Rydberg blockade on a 17-site patch of the kagome lattice, at detuning Δ = 4

17 atoms sit on a triangular grid of spacing 1 (dots are empty):
   .   .   .   1   .   .
 2   3   4   5   .   .   .
   6   .   7   .   .   .
 .   .   8   9  10   .   .
   .   .   .  11   .  12
 .   .   .  13  14  15  16
   .   .  17   .   .   .
A radius of 1.9 blockades 36 pairs. No such pair may be doubly excited. In units of half the Rabi frequency, H = −Σ σˣᵢ − Δk on the allowed configurations, where k counts excited atoms and Δ = 4. Bound the lowest energy E₀.

Bounds, including those on Hψ/ψ, ⟨k⟩ and the cliques' levels, are rounded outwards (lower ones down, upper ones up). Widths come from the printed bounds.

Keeping the blockade only inside the cliques {1,4,5}, {2,3,6}, {7,9,10}, {8,11}, {12,15,16}, {13,14,17} enlarges the space, which can only lower the energy. Each clique is then a superatom whose drive grows as √size, with lowest level −(4 + √(16 + 4×3))/2 > −4.646 and −(4 + √(16 + 4×2))/2 > −4.45, so E₀ ≥ −5×4.646 − 4.45 = −27.68.

Off-diagonal elements are ≤ 0, so E₀ ≥ min Hψ/ψ for any ψ > 0 (Barta). The N(k) configurations with k excitations leave at most F(k) atoms free to be excited. Take ψ = 1.6ᵏ. Then Hψ/ψ (last column) is lowest for an excited set that leaves the most free:
k | N | such a set | its free atoms | F | −k/1.6 − 4k − 1.6F ≥
0 | 1 | {} | {1…17} | 17 | −27.2
1 | 17 | {1} | {2,3,6…17} | 14 | −27.03
2 | 100 | {1,2} | {7…17} | 11 | −26.85
3 | 255 | {1,2,16} | {7…11,13,14,17} | 8 | −26.68
4 | 296 | {1,2,16,17} | {7…11} | 5 | −26.5
5 | 144 | {1,2,7,11,17} | {12,16} | 2 | −26.33
6 | 20 | {1,2,7,11,12,17} | {} | 0 | −27.75
So this ψ gives E₀ ≥ −27.75. From above, ψ = 4.2ᵏ weights the rows by N×17.64ᵏ, mostly k = 4 (3.3%), k = 5 (28.0%) and k = 6 (68.6%). The unrounded weights give ⟨k⟩ ≥ 5.6499, so E₀ ≤ −(4 + 2/4.2)⟨k⟩ ≤ −25.29.

Now let ψ be any function of k. Barta gives E₀ ≥ −26.98 if every ratio r(k) = ψ(k+1)/ψ(k) has F(k)r(k) ≤ 26.98 − 4k − k/r(k−1). Rounding each down:
  r(0) = 26.98/17 → 1.587
  r(1) = (26.98 − 4 − 1/1.587)/14 → 1.596
  r(2) = (26.98 − 8 − 2/1.596)/11 → 1.611
  r(3) = (26.98 − 12 − 3/1.611)/8 → 1.639
  r(4) = (26.98 − 16 − 4/1.639)/5 → 1.707
  r(5) = (26.98 − 20 − 5/1.707)/2 → 2.025
and finally 26.98 − 24 − 6/2.025 ≈ 0.017 ≥ 0. This is a tridiagonal eigenproblem with squared off-diagonals (k+1)F(k) = 17, 28, 33, 32, 25, 12. Rayleigh's upper bound replaces F(k) by its mean (k+1)N(k+1)/N(k), giving 17, 2²×100/17 ≈ 23.5, 3²×255/100 ≈ 23.0, 4²×296/255 ≈ 18.6, 5²×144/296 ≈ 12.2, 6²×20/144 ≈ 5.00.

Or each excited atom brings its own factor:
atoms | neighbours | factor | true occupation ≈
1, 17 | 1: {4,5} | 2 | 0.46
2, 16 | 2: {3,6} | 1.64 | 0.46
3, 15 | 3: {2,4,6,7} | 1.64 | 0.45
5, 13 | 5: {1,4,7,9} | 2 | 0.45
6, 12 | 6: {2,3,4,8} | 1.64 | 0.0003
8, 10 | 8: {4,6,7,9,11} | 1.98 | 0.95
4, 14 | 4: {1,3,5,6,7,8} | 0.5 | 0.0001
7, 11 | 7: {3,4,5,8,9,10} | 1.97 | 0.0002
9 | 9: {5,7,8,10,11,13} | 0.5 | <0.0001
Of the 833 configurations, none is worse than the first of these three:
  none excited, all free: −4×2 − 6×1.64 − 3×0.5 − 2×1.97 − 2×1.98 ≥ −27.240
  {1} excited, {2,3,6…17} free: −4 − 1/2 − 6×1.64 − 2×1.97 − 2×1.98 − 2×0.5 − 2×2 ≥ −27.240
  {1,17} excited, {2,3,6…12,15,16} free: −8 − 2/2 − 6×1.64 − 2×1.97 − 2×1.98 − 0.5 ≥ −27.240
So E₀ ≥ −27.240, against −27.75 with one factor.

Barta's and Rayleigh's bounds, each optimized separately, with parameters counted after symmetry and widths relative to the 2.2739 that driving provably gains below −24:
  ψ(k), from the two tridiagonal eigenvalues (6 parameters): [−26.9707, −25.3286], 72%
  a factor per excited atom (9 parameters): [−27.2327, −26.2737], 42%
  × a function of k (14 parameters): [−26.7697, −26.2737], 22%
  × a factor per free atom (21 parameters, 0.2 s): [−26.2949, −26.2739], 0.92%
  × pair factors at distance 2 in the blockade graph (43 parameters, 0.2 s): [−26.2785, −26.2739], 0.20%
  eigenvector (all 833 configurations): [−26.2740, −26.2739]

Eigenvectors also give E₀ ≥ −24.8992 at Δ = 3.75 and −27.6604 at 4.25. By concavity in Δ, the ground state's ⟨k⟩ lies between 4(26.2739 − 24.8992) = 5.4988 and 4(27.6604 − 26.2739) = 5.546. So a measurement finds one of the 20 maximum independent sets with probability ≥ ⟨k⟩ − 5 ≥ 0.4988 (numerically 0.61).